The mixture A₅B₅C₂ in a one-dimensional trap, with contact forces

Five bosons A of mass 1, five bosons B of mass 4 and two bosons C of mass 6 move in ℝ, each with p²/2m + ½mx² (ħ = ω = 1). A pair at distance r has V = −0.25δ(r) for AA, V = δ(r) for AB, V = −δ(r) for AC, V = 0 for BB, V = 0.5δ(r) for BC and V = 0.5δ(r) for CC. E is the ground-state energy.

Bounds, including those on the pairs' levels, are rounded outwards (lower ones down, upper ones up). The gap and percentages come from the printed numbers.

The total mass is 5 + 20 + 12 = 37. Post's identity makes H − 1/2 a sum of pair terms ½wp² + ½kr² + V, with k = mm′/37 and w = (m + m′)²/(37mm′). For gδ(r) the lowest level is η√(wk), where 2Γ(¾ − η/2)/Γ(¼ − η/2) = −γ and γ = g/(w³k)^¼.
pair | number | k | w | √(wk) | γ | η | level ≥
AA | 10 | 1/37 | 4/37 | 0.054054 | −3.27037 | −5.32462 | −0.2879
AB | 25 | 4/37 | 25/148 | 0.1351 | 6.619 | 1.3414 | 0.1812
AC | 10 | 6/37 | 49/222 | 0.18919 | −4.89362 | −11.96335 | −2.2634
BB | 10 | 16/37 | 4/37 | 0.2162 | 0 | 0.5000 | 0.1081
BC | 10 | 24/37 | 25/222 | 0.2703 | 2.866 | 1.1777 | 0.3183
CC | 1 | 36/37 | 4/37 | 0.3243 | 2.6702 | 1.1602 | 0.3762
So E ≥ 0.5 − 10 × 0.2879 + 25 × 0.1812 − 10 × 2.2634 + 10 × 0.1081 + 10 × 0.3183 + 0.3762 = −15.8428.

The internal kinetic energy of A₅, B₅ and C₂ can be reshared, since any normalized mix of pᵢ − P/N, pⱼ − P′/N′ and two species' relative momentum is conjugate to r, with P and P′ their total momenta. A share s from N bosons of total mass M gives like pairs w = 4s/M, and n unlike pairs √w = Σ√(s(N − 1)²/Mn) + √((M + M′)²/37MM′n). A gives 0.202 (was 5/37) to AA, 0.037 (was 20/37) to AB and 0.761 (was 12/37) to AC; B gives 0.375 (was 5/37) to AB, 0.223 (was 20/37) to BB and 0.402 (was 12/37) to BC; C gives 0.896 (was 5/37) to AC, 0.047 (was 20/37) to BC and 0.057 (was 12/37) to CC (0.28 s to optimize).
pair | w, rounded down | √(wk) | γ | η | level ≥
AA | 0.202 × 4/5 ≥ 0.16160 | 0.06609 | −2.41913 | −2.8852 | −0.1907
AB | [√(0.037 × 16/125) + √(0.375 × 4/125) + √(1/148)]² ≥ 0.067892 | 0.08567 | 13.11 | 1.4166 | 0.1213
AC | [√(0.761 × 8/25) + √(0.896 × 1/120) + √(289/22200)]² ≥ 0.48161 | 0.27946 | −2.72578 | −3.68223 | −1.0291
BB | 0.223 × 1/5 ≥ 0.044600 | 0.1389 | 0 | 0.5000 | 0.0694
BC | [√(0.402 × 2/25) + √(0.047 × 1/120) + √(32/2775)]² ≥ 0.093946 | 0.2469 | 3.2833 | 1.2101 | 0.2987
CC | 0.057 × 1/3 ≥ 0.019000 | 0.1360 | 9.837 | 1.3903 | 0.1890
Now E ≥ 0.5 − 10 × 0.1907 + 25 × 0.1213 − 10 × 1.0291 + 10 × 0.0694 + 10 × 0.2987 + 0.1890 = −4.7955.

From above take exp(−½Σar²), with a = 0.231 for AA, −0.034 for AB, 1.5 for AC, 0.573 for BB, 0.146 for BC and 1.48 for CC. A pair has ⟨r²⟩ = (1/2)R and ⟨δ⟩ = 1/√(πR), where R is its resistance in a network of conductances a. Modes within A have stiffness 5 × 0.231 − 5 × 0.034 + 2 × 1.5 = 3.985, within B have stiffness −5 × 0.034 + 5 × 0.573 + 2 × 0.146 = 2.987 and within C have stiffness 5 × 1.5 + 5 × 0.146 + 2 × 1.48 = 11.19. Energies are rounded up.
pair | R | (1/4)a(1/m + 1/m′) | (1/4)kR | ⟨V⟩ | all such pairs
AA | 2/3.985 ≈ 0.5019 | 0.1155 | 0.0034 | −0.1990 | −0.8010
AB | (4/5)/3.985 + (4/5)/2.987 + 1/0.4805 ≈ 2.550 | −0.0106 | 0.0690 | 0.3534 | 10.2950
AC | (4/5)/3.985 + (1/2)/11.19 + 1/12.966 ≈ 0.3226 | 0.4375 | 0.0131 | −0.9933 | −5.4270
BB | 2/2.987 ≈ 0.6696 | 0.0717 | 0.0724 | 0 | 1.4410
BC | (4/5)/2.987 + (1/2)/11.19 + 1/0.5589 ≈ 2.102 | 0.0153 | 0.3409 | 0.1946 | 5.5080
CC | 2/11.19 ≈ 0.17873 | 0.1234 | 0.0435 | 0.6673 | 0.8342
With the centre of mass, E ≤ 12.3502.

So −4.7955 ≤ E ≤ 12.3502. The gap 17.1457 is 73% of the trial state's Σ|⟨V⟩| = 23.4, and resharing closed 39% of Post's. Gaussians of the unrounded widths overshoot the reshared levels by totals of 0.7560 for AA, 7.6939 for AB, 4.2217 for AC, 0.1965 for BB, 2.4797 for BC and 0.5484 for CC, leaving 1.2495 for the trial state's extra kinetic energy and rounding. Whether E is above the free 6 stays open.

Changing only AB gives:
V for AB | A's share to AB | Post | reshared | upper
−δ(r) | 0.595 | −94.356 | −63.767 | −27.014
0.5δ(r) | 0.03 | −16.281 | −4.950 | 7.536
2δ(r) | 0.042 | −15.586 | −4.706 | 20.267